Critical couplings of the tail 1/r⁴ + 1/r⁵ outside a hard core, from Birman–Schwinger traces

In the continuum in three dimensions, H = −∇² − g v(r) (ħ = 1, mass ½), with v(r) = 1/r⁴ + 1/r⁵ outside a hard core at r = 1, where the wavefunction vanishes. Bound states with ℓ = 0 appear at couplings g₁ < g₂ < …. Bound the first two from the sums Tₙ = Σⱼ gⱼ⁻ⁿ, then repeat for ℓ = 1 and for ℓ = 2.

Bounds are rounded outwards (lower ones down, upper ones up). Percentages come from the printed numbers.

At zero energy the decaying radial function is f/r, with f″ = −g v f and f(∞) = 1. It fits the core when the Jost function D(g) = f(1) vanishes. In f = Σ(−g)ⁿfₙ, with f₀ = 1, the step from v fₙ to fₙ₊₁ turns r^(−p) into r^(2−p)/((p − 2)(p − 1)). With D = Σ(−g)ⁿdₙ:

v f₀ = 1/r⁴ + 1/r⁵
f₁ = 1/(6r²) + 1/(12r³)
d₁ = 1/6 + 1/12 = 1/4 = 0.25
v f₁ = 1/(6r⁶) + 1/(4r⁷) + 1/(12r⁸)
f₂ = 1/(120r⁴) + 1/(120r⁵) + 1/(504r⁶)
d₂ = 1/120 + 1/120 + 1/504 = 47/2520 ≈ 0.01865079
v f₂ = 1/(120r⁸) + 1/(60r⁹) + 13/(1260r¹⁰) + 1/(504r¹¹)
f₃ = 1/(5040r⁶) + 1/(3360r⁷) + 13/(90720r⁸) + 1/(45360r⁹)
d₃ = 1/5040 + 1/3360 + 13/90720 + 1/45360 = 1/1512 ≈ 0.0006613757
v f₃ = 1/(5040r¹⁰) + 1/(2016r¹¹) + 1/(2268r¹²) + 1/(6048r¹³) + 1/(45360r¹⁴)
f₄ = 1/(362880r⁸) + 1/(181440r⁹) + 1/(249480r¹⁰) + 1/(798336r¹¹) + 1/(7076160r¹²)
d₄ = 1/362880 + 1/181440 + 1/249480 + 1/798336 + 1/7076160 = 19/1389960 ≈ 0.00001366946
d₅ = 1151/6227020800, d₆ ≈ 1.761919×10⁻⁹

Decimals are shown rounded, and later steps use unrounded values. D is the determinant Π(1 − g/gⱼ) of a positive kernel, so T₁ = d₁, T₂ = d₁T₁ − 2d₂, and so on by Newton's identities:

T₂ = 1/16 − 47/1260 = 127/5040 ≈ 0.02519841
T₃ = 127/20160 − 47/10080 + 1/504 = 73/20160 ≈ 0.003621032
T₄ = 73/80640 − 5969/12700800 + 1/6048 − 19/347490 ≈ 0.0005459536
T₅ ≈ 0.00008312574, T₆ ≈ 0.00001268502

Positivity means Tₙ^(−1/n) < g₁ < Tₙ₋₁/Tₙ. By Bonferroni's inequalities, the first zero of D cut off at order n is a lower bound for odd n and an upper one for even n. A validated node count gives 6.5483953 < g₁ < 6.5483954, and brackets give each printed bound's relative error, from the middle of that interval.

n | Tₙ^(−1/n) | Tₙ₋₁/Tₙ | zero at order n
1 | 4.00 (39%) | none | 4.00 (39%)
2 | 6.29 (3.9%) | 9.93 (52%) | none
3 | 6.512 (0.56%) | 6.96 (6.3%) | 6.29 (3.9%)
4 | 6.5420 (0.098%) | 6.633 (1.3%) | 6.577 (0.44%)
5 | 6.5471 (0.020%) | 6.568 (0.30%) | 6.5466 (0.027%)
6 | 6.54814 (0.0039%) | 6.5531 (0.072%) | 6.548477 (0.0012%)

Four traces also define a 2×2 Ritz problem, (T₁ − gT₂)(T₃ − gT₄) = (T₂ − gT₃)², or g² − 70.11404g + 418.8758 = 0. Its roots G₁ ≈ 6.5944 and G₂ ≈ 63.520 give g₁ ≤ 6.595, 1.8 times closer than T₃/T₄, and g₂ ≤ 63.6. Taking G₂⁻⁴ ≈ 6.14×10⁻⁸ out of T₄ raises that trace's bound from 6.54200 to g₁ ≥ 6.54219, which removes 3.0% of its error. Taking G₁⁻² ≈ 0.022996 out of T₂ gives g₂ ≥ 21.3, which is 20% below the node count's g₂ ≈ 26.465.

For ℓ = 1, the divisor is (p − 2)(p + 1):
v f₀ = 1/r⁴ + 1/r⁵
f₁ = 1/(10r²) + 1/(18r³)
d₁ = 1/10 + 1/18 = 7/45 ≈ 0.1555556
v f₁ = 1/(10r⁶) + 7/(45r⁷) + 1/(18r⁸)
f₂ = 1/(280r⁴) + 7/(1800r⁵) + 1/(972r⁶)
d₂ = 1/280 + 7/1800 + 1/972 = 361/42525 ≈ 0.008489124
v f₂ = 1/(280r⁸) + 47/(6300r⁹) + 239/(48600r¹⁰) + 1/(972r¹¹)
f₃ = 1/(15120r⁶) + 47/(441000r⁷) + 239/(4276800r⁸) + 1/(104976r⁹)
d₃ = 1/15120 + 47/441000 + 239/4276800 + 1/104976 ≈ 0.0002381224
d₄ ≈ 4.078101×10⁻⁶
T₂ = 49/2025 − 722/42525 = 307/42525 ≈ 0.007219283
T₃ = 307/273375 − 361/273375 + 6736729/9430344000 = 974789/1886068800 ≈ 0.0005168364
T₄ ≈ 0.000080396773 − 0.000061285387 + 0.000037041265 − 0.000016312406 ≈ 0.00003984025
Then g² − 120.3126g + 1379.576 = 0, so 12.587 ≤ g₁ ≤ 12.84 and, from T₂, 29.4 ≤ g₂ ≤ 107.5.

For ℓ = 2, the divisor is (p − 2)(p + 3):
v f₀ = 1/r⁴ + 1/r⁵
f₁ = 1/(14r²) + 1/(24r³)
d₁ = 1/14 + 1/24 = 19/168 ≈ 0.1130952
v f₁ = 1/(14r⁶) + 19/(168r⁷) + 1/(24r⁸)
f₂ = 1/(504r⁴) + 19/(8400r⁵) + 1/(1584r⁶)
d₂ = 1/504 + 19/8400 + 1/1584 = 169/34650 ≈ 0.004877345
v f₂ = 1/(504r⁸) + 107/(25200r⁹) + 401/(138600r¹⁰) + 1/(1584r¹¹)
f₃ = 1/(33264r⁶) + 107/(2116800r⁷) + 401/(14414400r⁸) + 1/(199584r⁹)
d₃ = 1/33264 + 107/2116800 + 401/14414400 + 1/199584 = 12877/113513400 ≈ 0.0001134404
d₄ ≈ 1.662372×10⁻⁶
T₂ = 361/28224 − 169/17325 = 23563/7761600 ≈ 0.003035843
T₃ = 447697/1303948800 − 3211/5821200 + 12877/37837800 = 9949/75339264 ≈ 0.0001320560
T₄ ≈ 0.000014934902 − 0.000014806854 + 0.000012829564 − 6.649489×10⁻⁶ ≈ 6.308123×10⁻⁶
Then g² − 182.5782g + 3340.883 = 0, so 19.95 ≤ g₁ ≤ 20.63 and, from T₂, 38.1 ≤ g₂ ≤ 162.

In these two cases node counts give g₁ ≈ 12.624 and 20.069, and g₂ ≈ 38.822 and 52.521, so g₂/g₁ goes from 4.04 to 3.08 and 2.62. Bargmann's 1/T₁ now falls short of g₁ by 49% and 56%, and T₂^(−1/2) by 6.8% and 9.6%. Since 20.63 < 21.3, the first ℓ = 2 level binds before the second ℓ = 0 level.